First stop band of a dielectric stack of three layers

An infinite stack of period 1 has thicknesses d = 0.1, 0.1 and 0.8 and permittivities ε = 3, 16 and 12. Let ν be the period over the vacuum wavelength, and λ = (2πν)². At normal incidence −(p u′)′ = λ w u, with p = 1 and w = ε. Bound the edges ν₁ and ν₂ of the first gap.

Bounds are rounded outwards (lower ones down, upper ones up). Percentages come from the printed numbers, and those after “at least” are rounded down.

The edges are the two lowest antiperiodic eigenvalues λⱼ = 1/xⱼ, and by Hadamard's theorem the period's transfer matrix has (2 + tr T)/4 = Π(1 − λxⱼ). A layer with r = d/p, m = wd and φ² = λrm multiplies (u, pu′) by [[cos φ, r sin φ/φ], [−λm sin φ/φ, cos φ]]. The running product T is a power series with exact rational coefficients, shown here cut short and rounded:

through layer | r | m | T₁₁ | T₁₂ | T₂₁ | T₂₂
1 | 0.1 | 0.3 | 1 − 0.015λ + 0.0000375λ² | 0.1 − 0.0005λ | −0.3λ + 0.0015λ² | 1 − 0.015λ + 0.0000375λ²
2 | 0.1 | 1.6 | 1 − 0.125λ + 0.0032542λ² | 0.2 − 0.012667λ | −1.9λ + 0.092167λ² | 1 − 0.255λ + 0.0073708λ²
3 | 0.8 | 9.6 | 1 − 5.485λ + 4.9602λ² | 1 − 2.0087λ | −11.5λ + 20.876λ² | 1 − 6.015λ + 6.0234λ²

The full, unrounded product has
(2 + tr T)/4 ≈ 1 − 2.875 λ + 2.745890 λ² − 1.044295 λ³ + 0.2118870 λ⁴ − 0.02666030 λ⁵ + …

The xⱼ are the Green's operator's eigenvalues, all positive, and Newton's identities give its traces sₙ = Σ xⱼⁿ:
s₁ = Σr Σm/4 = 1×11.5/4 = 2.875
s₂ ≈ 2.875 s₁ − 2.745890 × 2 ≈ 2.773845
s₃ ≈ 2.875 s₂ − 2.745890 s₁ + 1.044295 × 3 ≈ 3.213256
s₄ ≈ 2.875 s₃ − 2.745890 s₂ + 1.044295 s₁ − 0.2118870 × 4 ≈ 3.776238
s₅ ≈ 2.875 s₄ − 2.745890 s₃ + 1.044295 s₂ − 0.2118870 s₁ + 0.02666030 × 5 ≈ 4.454276

Since x₁ ≤ s₁, ν₁ ≥ 0.0938 (Lyapunov, Krein). The ratio sₙ/sₙ₋₁ bounds x₁ from below, being a weighted mean of the xⱼ. Likewise the roots of (s₃ − xs₂)(s₅ − xs₄) = (s₄ − xs₃)² are Ritz values, and bound x₁ and x₂ from below. From these s₂ to s₅, x² − 1.47945x + 0.352445 ≈ 0, so x₁ ≥ 1.1810 and x₂ ≥ 0.298. Each leaves less of s₅ for the other: x₁⁵ + x₂⁵ ≤ s₅, with x₂ ≤ x₁, gives x₁ ≤ 1.3481 and x₂ ≤ 1.17. The exact traces confirm all four. Without rounding, in terms of ν = 1/(2π√x), and ending at other traces, against a true gap of about 0.007571 (uncertified, from the roots of 2 + tr T):

last trace | ν₁ | ν₂ | share of the gap proved
1 | ≥ 0.0938 | ≥ 0.132 | none
2 | [0.123, 0.163] | ≥ 0.146 | none
3 | [0.131, 0.148] | ≥ 0.147 | none
4 | [0.134, 0.147] | [0.147, 0.555] | none
5 | [0.1370, 0.1465] | [0.147, 0.292] | 6.60%
6 | [0.1392, 0.1460] | [0.147, 0.176] | 13.2%
7 | [0.1426, 0.1445] | [0.1496, 0.1537] | 67.4%
8 | [0.14354, 0.14377] | [0.15095, 0.15149] | 94.8%
9 | [0.143639, 0.143665] | [0.151187, 0.151254] | 99.4%

Nine traces take 31 ms and forbid 0.143665 < ν < 0.151187, a band 5.1% as wide as its central frequency. By their upper bounds, the two edges supply at least 42% and 38% of s₁, and 57% and 42% of s₃. The travel time is Σ√(rm) ≈ 0.17321 + 0.40000 + 2.7713, so Bragg's condition gives ν ≈ 0.149, inside the gap.